Band bottom of a base-centred orthorhombic array of antidots with space group Cmcm

A particle in the infinite continuum has H = −∇²/(4π²) + V. The cell is spanned by perpendicular vectors of lengths 1, 0.8 and 1.25, with the extra translation (1/2, 1/2, 0). With centres in fractional coordinates, V = 0.4 in balls of radius 0.28 centred at (0, 0.4, 3/4) and (0, 0.6, 1/4); and V = 0 elsewhere. Bound its least energy E₀.

Bounds are rounded outwards (lower ones down, upper ones up), and each term in a sum's upper bound is rounded up. Percentage widths come from the printed numbers.

The balls fill f = 4×(4π/3)×0.28³ ≈ 0.3678093 of the cell. So ⟨V⟩ ≈ 0.1471237, its variance is σ² ≈ 0.037204, and 0 ≤ E₀ ≤ 0.14713. Wave vectors are listed in the reciprocal basis, so exp(2πi G·r) is periodic for integers G = (h, j, l) with h + j even, and |G|² = h² + 1.5625j² + 0.64l². The ground state is periodic, and every wave but the constant has kinetic energy t = |G|² ≥ 0.64. Temple's bound is ⟨V⟩ − σ²/(0.64 − ⟨V⟩) ≥ 0.0716. Capping all those t at 0.64 lowers H to 0.64 + V minus 0.64 times the projector on the constant. So E is a lower bound if 0.64 + V − E is positive, with harmonic mean at least 0.64. At E = 0.10018 that mean is 1/(0.3678093/0.93982 + 0.6321907/0.53982) ≈ 0.640010.

The Fourier coefficients are V(G) = V f F S, where F = 3(sin x − x cos x)/x³ at x = 2π|G| × radius, and S is the mean of exp(−2πi G·r) over the centres. Let w sum |V(G)|² over a set of equivalent G, so that by Parseval the w total σ². Among the first shells, it vanishes for (0, 0, 1), (2, 0, 1) and (0, 0, 3). Off the constant, H ≥ t, so by the Schur complement any E below 0.64 with Σ w/(t − E) ≤ ⟨V⟩ − E is a lower bound. Try E = 0.13594, with F and w calculated from unrounded values:

G | count | t | x | F | S | w | w/(t − 0.13594) ≤
(0, 0, 2) | 2 | 2.56 | 2.81 | 0.402 | −1 | 0.006988 | 0.002883
(1, 1, 0) | 4 | 2.5625 | 2.82 | 0.401 | −0.809 | 0.009128 | 0.003762
(1, 1, 1) | 8 | 3.2025 | 3.15 | 0.302 | 0.588 | 0.005457 | 0.001780
(2, 0, 0) | 2 | 4 | 3.52 | 0.200 | 1 | 0.00173 | 0.000448
(1, 1, 2) | 8 | 5.1225 | 3.98 | 0.091 | 0.809 | 0.000936 | 0.000188

The remaining 0.012965, or 35% of σ², has t ≥ 6.25 and adds at most 0.002121. The total, 0.011182, is under ⟨V⟩ − E ≥ 0.011183, so E₀ ≥ 0.13594, which beats 0.10018.

Now keep all waves below t = Λ, and write [g] for a function's matrix in them. Schur's bound subtracts ([V²] − [V]²)/(Λ − E) from [V]. Capping the kinetic energy at Λ replaces [V] by [1/(Λ + V − E)]⁻¹ − Λ + E, since a positive g is at least [1/g]⁻¹. Either way, E is a lower bound if t plus that matrix has no eigenvalue below E.

waves | Λ | Ritz (upper) | Schur | capped | width/(⟨V⟩ − E₀) | time
1 | 0.640 | 0.148 | 0.080 | 0.100 | 540% | 4 ms
17 | 4 | 0.1394 | 0.1354 | 0.1356 | 43% | 5 ms
43 | 8.32 | 0.1389 | 0.1372 | 0.1372 | 19% | 9 ms
157 | 17.6 | 0.13835 | 0.13792 | 0.13792 | 4.8% | 40 ms
399 | 33.3 | 0.13826 | 0.13810 | 0.13810 | 1.8% | 0.3 s
979 | 61.6 | 0.138231 | 0.138167 | 0.138168 | 0.71% | 2.6 s

So 0.138168 ≤ E₀ ≤ 0.138231. The table's percentages take ⟨V⟩ − E₀ as 0.0088927. From 157 waves on, the width falls about as Λ^−1.5. The Ritz state has kinetic energy 0.0086, and 32% of its weight in the balls, which fill 37%.

Second-order perturbation theory has Σw/t ≈ 0.002730 + 0.003562 + 0.001704 + 0.000433 + 0.000183, plus at most 0.002075. Its energy, in [0.13643, 0.13852], isn't placed on either side of E₀ by these bounds.

At other strengths:

V scaled by | ⟨V⟩ | capped, one wave | E₀ from 399 waves
−1 | −0.14712 | −0.20949 | [−0.15672, −0.15655]
0.25 | 0.03678 | 0.03330 | [0.036202, 0.036213]
1 | 0.14712 | 0.10018 | [0.13810, 0.13826]
4 | 0.58849 | 0.18310 | [0.4598, 0.4621]